Closed-form bounds for benzo[c]chrysene in the Hubbard model

The molecule is C₂₂H₁₄, with the SMILES c1ccc2c(c1)ccc1c2ccc2ccc3ccccc3c21. Its 22 carbons, numbered in that order, have one π orbital each, and the 26 bonds are 1–2–3–4–5–6, 7–8–…–22, 1–6, 4–10, 5–7, 9–22, 13–22 and 16–21. The Hamiltonian is H = −t Σ hᵢⱼ + U Σ nᵢ↑nᵢ↓, where hᵢⱼ = Σσ (c†ᵢσ cⱼσ + h.c.) hops along a bond. Here t = 1 and U = 8, so energies are in units of t.

We bracket E₀, the lowest energy of this finite lattice model with 22 π electrons, from the bond graph and its spectrum. Working figures are rounded, while bounds come from interval arithmetic.

Bounds are rounded outwards (lower ones down, upper ones up), and working figures to the nearest. Gaps and percentages come from the printed bounds.

The graph is bipartite, with the 11 atoms 1, 3, 5, 8, 10, 12, 14, 16, 18, 20 and 22 on one sublattice and 11 on the other, so by Lieb's theorem the ground state has spin 0. Its adjacency matrix A has no zero eigenvalues, and the eigenvalues are ±x, where y = x² solves y¹¹ − 26y¹⁰ + 287y⁹ − … − 169 = 0. So x = 2.54217, 2.28152, 1.92958, 1.63717, 1.47653, 1.34323, 1.22592, 1, 0.88076, 0.60258 and 0.54983. Dropping the repulsion gives E₀ ≥ −2Σx ≥ −30.939.

Langer and Mattis's bound splits H − 44 by spin, into two copies of Tσ + 2Σsᵢ(nᵢσ − ½), where Tσ is one spin's hopping and sᵢ = 2nᵢ,−σ − 1 = ±1 is conserved. With s the diagonal matrix of those signs, each is at least −½tr√(A² + 4 − 2(As + sA)). Changing sign on one sublattice reverses only the last term, so by concavity it can be dropped:
E₀ ≥ 44 − tr√(A² + 4) ≈ 44 − 2(3.2346 + 3.0340 + 2.7791 + 2.5846 + 2.4860 + 2.4092 + 2.3458 + 2.2361 + 2.1853 + 2.0888 + 2.0742) = −10.9154, and the certified bound is E₀ ≥ −10.916.

Counting closed walks avoids the eigenvalues. From tr A² = 52, Jensen's inequality gives E₀ ≥ 44 − 22√(26/11 + 4) ≥ −11.498. The graph has 26 bonds, 38 two-bond paths, 57 three-bond paths, eight three-armed stars and five 6-cycles, so tr A⁴ = 2×26 + 4×38 = 204 and tr A⁶ = 2×26 + 12×38 + 6×57 + 12×8 + 12×5 = 1006. The Gauss rule with these moments of y = x² has nodes at the roots of 446y² − 2881y + 2674, 1.1236 and 5.3361, with weights 15.5237 and 6.4763. It can only overestimate √(y + 4), whose fourth derivative is negative, so E₀ ≥ −10.927, which recovers 98% of the 0.582 that Jensen lost.

For upper bounds, let the two spins fill the negative levels of −A with opposite staggered potentials ±Δ. At Δ = 3.7, with ω = √(x² + Δ²), each eigenvalue ±x contributes −x²/ω to the hopping energy and Δ/ω to the total staggered moment.

x | eigenvalues | ω | x²/ω | Δ/ω
2.54217 | 2 | 4.48917 | 1.43960 | 0.82421
2.28152 | 2 | 4.34688 | 1.19749 | 0.85119
1.92958 | 2 | 4.17292 | 0.89225 | 0.88667
1.63717 | 2 | 4.04603 | 0.66246 | 0.91448
1.47653 | 2 | 3.98373 | 0.54726 | 0.92878
1.34323 | 2 | 3.93628 | 0.45837 | 0.93997
1.22592 | 2 | 3.89780 | 0.38557 | 0.94925
1.00000 | 2 | 3.83275 | 0.26091 | 0.96536
0.88076 | 2 | 3.80339 | 0.20396 | 0.97282
0.60258 | 2 | 3.74875 | 0.09686 | 0.98700
0.54983 | 2 | 3.74063 | 0.08082 | 0.98914

The hopping energy is −12.45110, and the moment per atom is m = 0.928079. Each atom's double occupancy is (1 − mᵢ²)/4, and uneven moments only lower the total, so this spin-density wave's repulsion is at most 44(1 − m²) ≈ 6.10145, and E₀ ≤ −6.349. A self-consistent unrestricted determinant reaches −6.357, with |n↑ − n↓| = 0.94 (1, 2, 3, 6, 7, 8, 11, 12, 14, 15, 17, 18, 19, 20) and 0.91 (4, 5, 9, 10, 13, 16, 21, 22) on the atoms in brackets.

A product of singlets puts the six-electron ground state on the hexagons {1, 2, 3, 4, 5, 6}, {9, 10, 11, 12, 13, 22} and {16, 17, 18, 19, 20, 21} (at most −2.0481 each) and the two-electron one on 7–8 and 14–15 (4 − √20 = −0.4721 each). The other six bonds average to zero, so E₀ ≤ −7.088.

With the product of singlets, −10.916 ≤ E₀ ≤ −7.088, a gap of 54% of that state's binding energy from separate atoms. The ground state is also a trial state at any other U′, with energy E₀ + (U′ − 8)D, where D = Σ⟨nᵢ↑nᵢ↓⟩. Langer and Mattis's bound is −17.948 at U′ = 3.5 and −4.397 at U′ = 23, so (−4.397 + 7.088)/15 ≤ D ≤ (−7.088 + 17.948)/4.5. The mean double occupancy D/22 therefore lies between 0.008 and 0.110.